The order of the low levels of LiHe₂⁵⁺ (line with spacings R and 3R/2, R = 1 bohr)

Two electrons move in the continuum around fixed nuclei: Li, He(1) and He(2) lie on a line in that order, with spacings R and 3R/2, where R = 1. In atomic units Ĥ = h₁ + h₂ + 1/r₁₂, with h = −∇²/2 − 3/r_Li − 2/r_He(1) − 2/r_He(2). Energies omit the nuclear repulsion, 6/1 + 4/1.5 + 6/2.5 ≈ 11.067. The point group is C∞v, of whose rotations about the z axis only multiples of 45° are used to sort the states. Levels are numbered 1¹Σ⁺, 2¹Σ⁺, … in each sector. How much of their order can be proved?

Bounds are rounded outwards (lower ones down, upper ones up). Gaps come from the printed numbers.

The states of h below −1.1 are counted by the eigenvalues above 1 of its Birman–Schwinger kernel. Expanding that in 1950 Sturmians, with a bound on the rest, shows that eigenvalue number 32 is at most 0.985, so there are only 31: 11×σ + 6×π + 3×δ + φ. Gaussian orbitals |i⟩ approximate those, and 2×π + 3×σ more allow for correlation. Bounds on their residuals prove h ≥ Σ eᵢ|i⟩⟨i| − 1.1(1 − P), where P projects on all 38. These are the main ones used below, with their radius about the centre of charge, their mean inverse distance from each kind of centre (which shows where they sit) and their e:

orbital | √⟨r²⟩ | ⟨1/r_Li⟩ | ⟨1/r_He(1)⟩ | ⟨1/r_He(2)⟩ | e
1σ | 1.00 | 2.71 | 1.33 | 0.45 | −7.541
2σ | 0.968 | 1.27 | 1.84 | 0.83 | −5.444
3σ | 1.54 | 0.63 | 0.97 | 1.90 | −4.301
1π | 1.38 | 0.88 | 0.91 | 0.50 | −3.490
4σ | 1.9 | 0.82 | 0.68 | 0.44 | −2.870
2π | 1.9 | 0.61 | 0.63 | 0.65 | −2.517

Without repulsion a configuration has its bare energy, the sum of its e. A state with an electron outside P is only known to lie above −7.541 − 1.1 = −8.641, a ceiling on every bound from these orbitals. Bazley's projection restores part of the repulsion: by Cauchy–Schwarz, 1/r₁₂ is at least the operator that is (Q r₁₂ Q)⁻¹ on a set Q of configurations and 0 elsewhere, so that replacement lowers every level. Here Q holds all 1444 products, and the true Ĥ in the same space gives upper bounds (33 s). Each gap is relative to the level's distance below the one-electron ion at −7.530.

level | leading configuration (uncertified) | its bare energy | lower | upper | gap
1¹Σ⁺ | (1σ)² 95% | −7.541 − 7.541 = −15.082 | −13.629 | −13.505 | 2.1%
1³Σ⁺ | 1σ 2σ 96% | −7.541 − 5.444 = −12.985 | −12.219 | −12.189 | 0.64%
2¹Σ⁺ | 1σ 2σ 73% | −7.541 − 5.444 = −12.985 | −11.940 | −11.857 | 1.9%
2³Σ⁺ | 1σ 3σ 96% | −7.541 − 4.301 = −11.842 | −11.280 | −11.247 | 0.89%
3¹Σ⁺ | 1σ 3σ 75% | −7.541 − 4.301 = −11.842 | −11.106 | −10.993 | 3.3%
1³Π | 1σ 1π 96% | −7.541 − 3.490 = −11.031 | −10.290 | −10.263 | 0.99%
1¹Π | 1σ 1π 92% | −7.541 − 3.490 = −11.031 | −10.213 | −10.165 | 1.8%
4¹Σ⁺ | (2σ)² 86% | −5.444 − 5.444 = −10.888 | −9.907 | −9.839 | 2.9%
3³Σ⁺ | 1σ 4σ 96% | −7.541 − 2.870 = −10.411 | −9.796 | −9.772 | 1.1%
5¹Σ⁺ | 1σ 4σ 84% | −7.541 − 2.870 = −10.411 | −9.734 | −9.680 | 2.5%
2³Π | 1σ 2π 93% | −7.541 − 2.517 = −10.058 | −9.517 | −9.488 | 1.5%
2¹Π | 1σ 2π 88% | −7.541 − 2.517 = −10.058 | −9.488 | −9.443 | 2.4%

The same calculation puts every other level at −9.368 or above, so exactly 5·1 + 2·2 + 3·3 + 2·6 = 30 states lie lower, counting each level's spin and spatial degeneracy. The proved order is 1¹Σ⁺ < 1³Σ⁺ < 2¹Σ⁺ < 2³Σ⁺ < 3¹Σ⁺ < 1³Π < 1¹Π < 4¹Σ⁺ < 3³Σ⁺ < 5¹Σ⁺ < {2³Π, 2¹Π}, with overlapping enclosures in braces.

Separate Temple–Lehmann bounds with correlated Gaussians narrow 1¹Σ⁺ to [−13.5139338, −13.5138744], 1³Σ⁺ to [−12.191366, −12.191162] and 1³Π to [−10.26635, −10.26514].

Where one configuration makes up at least half of both a triplet and a singlet of the same symmetry, the best of these enclosures test Hund's rule. The means are those of the pure configuration in each spin:

configuration | levels | ⟨r₁₂⟩ | ⟨1/r₁₂⟩ | singlet − triplet | lower level
1σ 2σ | 1³Σ⁺, 2¹Σ⁺ | 1.42, 1.13 | 0.824, 1.33 | [0.251162, 0.334366] | triplet
1σ 3σ | 2³Σ⁺, 3¹Σ⁺ | 2.14, 2.09 | 0.561, 0.684 | [0.141, 0.287] | triplet
1σ 1π | 1³Π, 1¹Π | 1.47, 1.35 | 0.801, 0.961 | [0.05214, 0.10135] | triplet
1σ 4σ | 3³Σ⁺, 5¹Σ⁺ | 1.77, 1.73 | 0.660, 0.785 | [0.038, 0.116] | triplet
1σ 2π | 2³Π, 2¹Π | 2.10, 2.08 | 0.581, 0.631 | [0.000, 0.074] | undecided